Boundary terms in a cluster bound for the depleted Kondo model on a chain with triangles, four-rings and four sites per cell at n = 1

Spin-½ electrons move on an infinite one-dimensional lattice with sites A, B, C and D in each cell. Each site i of kind A or C also has a localized spin ½, labelled i′. Each cell's bonds, with the far end's cell offset in brackets, are of five types:
  α: A–B, A–D, B–C, C–D
  β: A–C
  γ: B–D
  δ: A–C(1)
  ζ: B–B(1), D–D(1)
Coordination numbers are 4 for A and C, and 5 for B and D.

  H = −Σ_bonds t T_ij + Σ_sites J_K S_i·S_i′,

with T_ij = Σ_σ (c†_iσ c_jσ + h.c.), n_i = n_i↑ + n_i↓ and S_i the spin at i. Here t = 1; J_K = −2 on A and C; J_K = 0 on B and D. There is n = 1 electron per site, and e is the ground-state energy per site.

Take the clusters I = A0 B0 C0 D0 and II = A0 B0 B1 C1, with sites numbered 1 to 4 in that order. Sites are named by position, so B1 is site B of cell 1. Which equalities between the means of equivalent operators raise their lower bound on e most, starting from equal weights?

Bounds are rounded outwards (lower ones down, upper ones up). Gaps and percentages come from the printed numbers.

Averaging a ground state over the lattice's symmetries keeps its energy and gives equivalent terms equal means. The equivalent sites are A ~ C and B ~ D. So if a cluster operator h has the same total coefficient, for each type of term, as one cell of H − μ Σ n_i, then 4e − 4μ = ⟨h⟩, which is at least the lowest level λ of h over all sectors of particle number and Sᶻ. Each bound has its own best μ, and a cluster's means refer to a mixture of the lowest states of h with the right density. Cluster I has the bonds α 12 14 23 34, β 13, γ 24. Cluster II has the bonds α 12 34, δ 14, ζ 23. Equal weights on all their symmetric copies give
  h on I = −0.5(T_12 + T_14 + T_23 + T_34) − (T_13 + T_24) − (2/3)(S_1·S_1′ + S_3·S_3′) − μ[(1/3)(n_1 + n_2 + n_3 + n_4)],
  h on II = −(T_12 + T_14 + T_34) − 2 T_23 − (4/3)(S_1·S_1′ + S_4·S_4′) − μ[(2/3)(n_1 + n_2 + n_3 + n_4)],
and, adding the two λ, e ≥ −2.5801 at μ ≈ 0.07. The largest sector has 104 states. Some of the means that should agree are (uncertified)
  S_1·S_1′ in I 0.092, S_1·S_1′ in II 0.138;
  T_12 in I 0.014, T_12 in II 0.075.

Upper bounds come from trial states. Uncorrelated sites, filled at random so as to minimize just the on-site terms, have energy −0.25. A Fermi sea among frozen local spins (a net spin of 0.34 per site) gives e ≤ −1.7408. Matrix-product states of bond dimension 16, 40 and 100 give e ≤ −1.6052, −1.6780 and −1.7084. A gap is the distance from a lower bound to −1.7408, relative to the energy −0.25 + 1.7408 = 1.4908 gained over the uncorrelated sites.

If operators F and G are equivalent in the lattice, a multiple of F − G may be added to h, and the best one forces ⟨F⟩ = ⟨G⟩. Below, operators are averaged over the permutations generated by (2 4) and (1 3) in I, and by (1 4)(2 3) in II. We write d_i = n_i↑ n_i↓ and S_ij = ½ c†_i σ c_j + h.c. (σ being the Pauli matrices). For the five types of operator whose means disagree most, among simple ones on up to three orbitals, imposing just the most violated relation gives
  T_12 in II − T_12 in I, with mean 0.061: e ≥ −2.5756;
  S_1·S_1′ in II − S_1·S_1′ in I, with mean 0.046: e ≥ −2.5753;
  n_2 S_1·S_1′ in II − n_2 S_1·S_1′ in I, with mean 0.045: e ≥ −2.5755;
  d_1 in I − d_1 in II, with mean 0.041: e ≥ −2.5774;
  S_1′·S_12 in II − S_1′·S_12 in I, with mean 0.040: e ≥ −2.5785.
Each step below makes such trials and keeps the best, reoptimizing all coefficients. An arrow is a translation, and ~ another symmetry.
step | F | G | their sites | ⟨F⟩, ⟨G⟩ before | both after | lower bound | its rise as a share of the starting gap
1 | S_1·S_1′ in II | S_1·S_1′ in I | A0 → A0 | 0.138, 0.092 | 0.118 | −2.5753 | 0.6%
2 | S_1′·S_12 in II | S_1′·S_12 in I | A0 B0 → A0 B0 | 0.000, −0.048 | −0.028 | −2.5731 | 0.3%
3 | T_12 in II | T_12 in I | A0 B0 → A0 B0 | 0.049, 0.014 | 0.025 | −2.5699 | 0.4%
4 | n_1 S_1′·S_2 in I | n_1 S_1′·S_2 in II | A0 B0 → A0 B0 | −0.001, −0.012 | −0.002 | −2.5696 | 0.04%
5 | n_1 n_2 in II | n_1 n_2 in I | A0 B0 → A0 B0 | 1.001, 0.996 | 0.997 | −2.5696 | 0%

Steps 2, 4 and 5 bring in operators that h did not contain. Rounded to three decimals, the final certificate, at μ = 1.014, adds to h
  0.47(S_1·S_1′ in II − S_1·S_1′ in I) + 0.545(S_1′·S_12 in II − S_1′·S_12 in I) + 0.752(T_12 in II − T_12 in I) + 0.198(n_1 S_1′·S_2 in I − n_1 S_1′·S_2 in II) + 0.032(n_1 n_2 in II − n_1 n_2 in I).
With 0, 1, 2, … electrons the lowest levels are about 0.00, −2.90, −5.497, −5.493, −5.497, −4.96, −4.39, −3.69, −2.83 on I; 0.00, −2.99, −5.96, −7.60, −8.837, −8.837, −8.65, −7.09, −5.28 on II. The proved minima give e ≥ [−5.4970 − 8.8373 + 1.014 × 4]/4 ≥ −2.5696.

Optimizing the weights of H's terms imposes 4 relations and gives −2.5714. Whole families (on any orbitals, primed or not), with P_ij = c†_i↑ c†_i↓ c_j↓ c_j↑ + h.c., X_ij = Σ_σ (c†_iσ c_jσ + h.c.) n_i,−σ and Y_ij = Σ_σ (c†_iσ c_jσ + h.c.)(n_i,−σ − n_j,−σ)², add to that:
family | more relations | lower bound | share of that gap closed
+ S_k·S_ij | 1 | −2.5697 | 0.2%
+ the families on up to two orbitals together | 12 | −2.5709 | 0.1%
+ the families on up to three orbitals together | 17 | −2.5696 | 0.2%
The single family's largest mismatch at the optimized weights is S_1′·S_12 in II −0.015 against S_1′·S_12 in I −0.045.
The families n_k S_i·S_j, X_ij, S_i·S_j, d_k S_i·S_j, n_i n_j, n_i d_j, d_i d_j, d_i, P_ij and Y_ij, with 16 relations in all, gain next to nothing alone and have no row. The last row took 0.2 s from a warm start, and the five chosen relations reach 100% of its gain over their starting point.

The gap 0.8288 of the best bound splits among the terms of H by the difference of their uncertified means:
term | coefficient per site | mean in the bound | in the best trial state | part of the gap
S_i·S_i′ on A and C | −1 | 0.1116 | 0.0816 | 0.030
T_ij on α bonds | −1 | 0.0175 | 0.6086 | −0.591
T_ij on β bonds | −0.25 | 1.8897 | 0.8384 | 0.263
T_ij on γ bonds | −0.25 | 1.9942 | 0.6028 | 0.348
T_ij on δ bonds | −0.25 | 1.8897 | 0.9367 | 0.238
T_ij on ζ bonds | −0.5 | 1.9942 | 0.9124 | 0.541

Result: −2.5696 ≤ e ≤ −1.7408, a gap of 56%. The lower bound comes from step 5, as worked above.